An electron around a charged core in a spherical shell: local-energy bounds

In effective atomic units, H = −½∇² − 1/r acts in the 3D continuum region 3 < r < 12, with ψ = 0 on both walls. Bound E, the lowest level with ℓ = 2, from both sides. Levels are counted within that sector.

Bounds, including intermediate ones, are rounded outwards (lower ones down, upper ones up). Gaps and shortfalls come from the printed numbers.

Since −1/r ≥ −1/3, and the lowest level without it is at least 0.1191, E ≥ −0.2143. Removing the walls at r = 3 and 12 lowers every level, to the Coulomb level n = 2 + 1 = 3, so E ≥ −1²/(2·3²) ≥ −0.05556. A share 0.68 of the kinetic energy holds −1/r above its level n = 3, −(1/18)/0.68. The other 0.32 sees the empty cavity, whose lowest level exceeds 0.1191, so E ≥ 0.32·0.1191 − (1/18)/0.68 ≥ −0.04359.

Put r = 3 + 9x and write the radial function as f(x)/r. On 0 < x < 1,
  Hf = [−(1 + 6x + 9x²)f″ − 162x f]/(162 + 972x + 1458x²).
The boundary conditions are f(0) = 0 and f(1) = 0. If f > 0 inside, E lies between the extremes of the local energy e = Hf/f (Barta). For e to stay finite, f needs f″(0) = 0 and f″(1) = 0.

Degree 4 allows:
  f = x(1 − x)(1 + x − x²) = x − 2x³ + x⁴,
  f′ = 1 − 6x² + 4x³,
  f″ = −12x + 12x²,
  (162 + 972x + 1458x²)·Hf = 12x − 102x² + 36x³ + 216x⁴ − 162x⁵,
  e = (2 − 15x − 9x² + 27x³)/(27 + 189x + 378x² + 81x³ − 243x⁴).
Expand both polynomials in x^j(1 − x)^(4 − j):
j | numerator | denominator | ratio
0 | 2 | 27 | 0.074
1 | −7 | 297 | −0.024
2 | −42 | 1107 | −0.038
3 | −28 | 1512 | −0.019
4 | 5 | 432 | 0.012
The denominators are positive, so f has no other zero and e is a weighted mean of the ratios. Rows 2 and 0, rounded outwards, prove −0.038 ≤ E ≤ 0.075.

Degree 10 does better:
  f = x(1 − x)(16 + 16x + 22x² − 169x³ + 328x⁴ − 389x⁵ + 297x⁶ − 131x⁷ + 25x⁸) = 16x + 6x³ − 191x⁴ + 497x⁵ − 717x⁶ + 686x⁷ − 428x⁸ + 156x⁹ − 25x¹⁰,
  f′ = 16 + 18x² − 764x³ + 2485x⁴ − 4302x⁵ + 4802x⁶ − 3424x⁷ + 1404x⁸ − 250x⁹,
  f″ = 36x − 2292x² + 9940x³ − 21510x⁴ + 28812x⁵ − 23968x⁶ + 11232x⁷ − 2250x⁸,
  (162 + 972x + 1458x²)·Hf = −36x − 516x² + 3488x³ − 18474x⁴ + 41730x⁵ − 35828x⁶ − 10578x⁷ + 39438x⁸ − 18252x⁹ − 5022x¹⁰ + 4050x¹¹,
  e = (−18 − 276x + 1468x² − 7769x³ + 13096x⁴ − 4818x⁵ − 10107x⁶ + 9612x⁷ + 486x⁸ − 2025x⁹)/(1296 + 9072x + 21222x² + 8667x³ − 39528x⁴ + 4698x⁵ + 74115x⁶ − 149850x⁷ + 154872x⁸ − 83349x⁹ + 18225x¹⁰).
Expand both polynomials in x^j(1 − x)^(10 − j):
j | numerator | denominator | ratio
0 | −18 | 1296 | −0.01389
1 | −456 | 22032 | −0.02070
2 | −1826 | 161190 | −0.01133
3 | −8121 | 660555 | −0.01229
4 | −27147 | 1649565 | −0.01646
5 | −46495 | 2607633 | −0.01783
6 | −45468 | 2708802 | −0.01679
7 | −32127 | 1812375 | −0.01773
8 | −15851 | 765207 | −0.02071
9 | −3462 | 184680 | −0.01875
10 | −351 | 19440 | −0.01806
Rows 8 and 2, rounded outwards, prove −0.02072 ≤ E ≤ −0.01132. Subdivision sharpens that to −0.01896 ≤ E ≤ −0.01388, with e least near x = 0.83.

The next level in the sector is Δ ≈ 0.186 higher. Polynomials fitted to flatten e about a numerical solution's energy, checked exactly, give:
degree | lower | upper | gap/Δ | seconds
6 | −0.034 | 0.003 | 0.20 | 0.008
8 | −0.0197 | −0.0138 | 0.032 | 0.01
10 | −0.0175 | −0.0163 | 0.0065 | 0.02
12 | −0.01700 | −0.01682 | 9.7e-4 | 0.02
15 | −0.016919 | −0.016906 | 7.0e-5 | 0.03
18 | −0.01691292 | −0.01691225 | 3.6e-6 | 0.04
22 | −0.016912593 | −0.016912579 | 7.5e-8 | 0.05

At E ≈ −0.01691 the eigenfunction's series begins x + 0.457x³ − 13.5x⁴ + 48.7x⁵, and f/16 begins x + 0.375x³ − 11.9x⁴ + 31.1x⁵. The printed f of degree 10 has ⟨r⟩ ≈ 7.426, against 7.449 for the eigenfunction (both uncertified). Its bounds are 0.027 Δ apart, while its mean energy is only 4.9e-5 Δ above E (from unrounded values). The comparison bounds fall short of the best upper bound by 1.1 Δ (potential's minimum), 0.21 Δ (free atom) and 0.14 Δ (shared kinetic energy).

Local-energy bounds on the same level as the outer wall moves:
outer wall's r | lower | upper
9.3 | 0.04441 | 0.04442
11.1 | −0.00367 | −0.00366
12 | −0.01692 | −0.01691
14.7 | −0.03796 | −0.03795
The level crosses zero between r = 9.3 and 11.1.